Ground state of 19 particles with the inverse-cube repulsion 1/r³ on a sphere under gravity

19 identical classical particles lie on the sphere ρ² + z² = 1, each with the energy U = 5(1 + z) (ρ is the distance from the z axis). Each of the 171 pairs adds v = 1/r³, with r the straight-line distance. Enclose the lowest energy E₀ over all configurations.

Bounds are rounded outwards (lower ones down, upper ones up). Gaps come from the printed bounds.

The tangent in r² at r = 1.45 gives v ≥ 0.82004 − 0.23402r² (rounded outwards). All points lie in a ball of squared radius 1, so Σ_pairs r² ≤ 361, while U ≥ 0, and E₀ ≥ 55.

The best of 600 numerical descents (point group C2v), with its particles grouped by place on the meridian, and with distances and energies from the unrounded positions:
particles | ρ | z | azimuths φ (°) | nearest r | ΣU | Σv within
4 | 0.658 | 0.753 | 41 139 221 319 | 0.863 | 35.05 | 6.02
2 | 0.974 | 0.225 | 90 270 | 0.781 | 12.25 | 0.14
6 | 0.999 | −0.06 to 0.01 | 0 47 133 180 227 313 | 0.75 to 0.79 | 28.96 | 10.45
6 | 0.71 to 0.8 | −0.71 to −0.6 | 31 90 149 211 270 329 | 0.72 to 0.75 | 9.80 | 18.47
1 | 0 | −1 | – | 0.765 | 0 | 0
Pairs between rows add 6.39 (1 with 2), 13.97 (1 with 3), 5.08 (1 with 4), 0.61 (1 with 5), 10.44 (2 with 3), 6.25 (2 with 4), 0.52 (2 with 5), 27.58 (3 with 4), 2.24 (3 with 5), 11.79 (4 with 5). The total, verified and rounded up, gives E₀ ≤ 206.1.

Let K(x, x′) = Σ_m K_m(s, s′) cos m(φ − φ′), s being the place on the meridian. If each K_m is a positive semidefinite form in a few functions of s, then Σ_ij K, with i = j included, is a sum of squares. Subtracting it and sharing the one-body terms among the pairs gives E₀ ≥ 171 min [v − 2K(x, x′) + W(x) + W(x′)] with W = [U − K(x, x)]/18. With functions adapted to the trial configuration above, a semidefinite program picks K at sampled positions, and the minimum is then bounded rigorously on small cells that cover all positions. Its dual, the relaxed optimum, is a pair distribution that no configuration need have. The table gives its (uncertified) particle count and mean z in zones cut midway between the rows above. Gaps are relative to 19a|v′(a)| = 133, with a = 0.754 the median nearest distance.
functions for m = 0, 1, … | relaxed optimum | lower bound | gap | seconds
4 3 1 | 2.62 at 0.61, 0.72 at 0.48, 5.93 at −0.13, 6.97 at −0.53, 2.76 at −1 | 156.6 | 37% | 4.4
6 3 3 1 1 | 2.5 at 0.71, 4.24 at 0.3, 2.8 at −0.21, 8.75 at −0.63, 0.71 at −0.98 | 180.4 | 19% | 6.8
8 6 4 4 3 1 1 | 3.58 at 0.71, 2.81 at 0.36, 5.03 at −0.15, 7.24 at −0.67, 0.34 at −0.98 | 200.8 | 4.0% | 8.0
11 8 7 6 5 5 4 2 1 1 | 3.44 at 0.76, 3.75 at 0.32, 4.17 at −0.12, 6.75 at −0.62, 0.89 at −0.97 | 204.1 | 1.5% | 9.8
13 12 11 10 9 8 7 6 5 4 2 1 1 | 3.51 at 0.75, 3.65 at 0.31, 4.22 at −0.11, 6.7 at −0.63, 0.92 at −0.96 | 204.3 | 1.4% | 16

A harmonic costs nothing on a thin ring where its own sum vanishes. On the trial's first row of 6, the unrounded angles give Σ_ij cos m(φ − φ′) = 0, 3.13, 0, 3.89, 0, 7.24, 0, 34.73, 0, 0.74, 0, 3.1 for m = 1 to 12. Of the best kernel's gap of 1.8 (with shares from unrounded values), 38% is the trial's Σ_ij K, led by m = 2 (18%), m = 4 (9%), m = 0 (4%) and m = 8 (3%). Passing from sampled positions to whole cells loses 11%, and the rest is pairs above the minimum.

The number n of particles with z > cos(15π/32) ≈ 0.098 is 6 in the trial and 7.42 in the best kernel's relaxed optimum. Adding up the table's zones by their means would give 7.16, but the cut runs through a zone. Once n is fixed, pairs with two, one or no particles there can have separate minima. For n = 6 a new kernel gives 15 × 1.1954 + 78 × 1.1955 + 78 × 1.1953 ≥ 204.4. One more kernel is made for n = 0 to 5 together and one for n = 7 to 19 together (38 s in all), and each n takes the best bound from any kernel, the earlier ones included:
n | E, at least
0 | 205.5
1 | 205.3
2 | 205.1
3 | 204.9
4 | 204.7
5 to 18 | 204.4
19 | 204.5
No value of n is ruled out. In all, 204.4 ≤ E₀ ≤ 206.1, a gap of 1.3% against the tangent's 114%.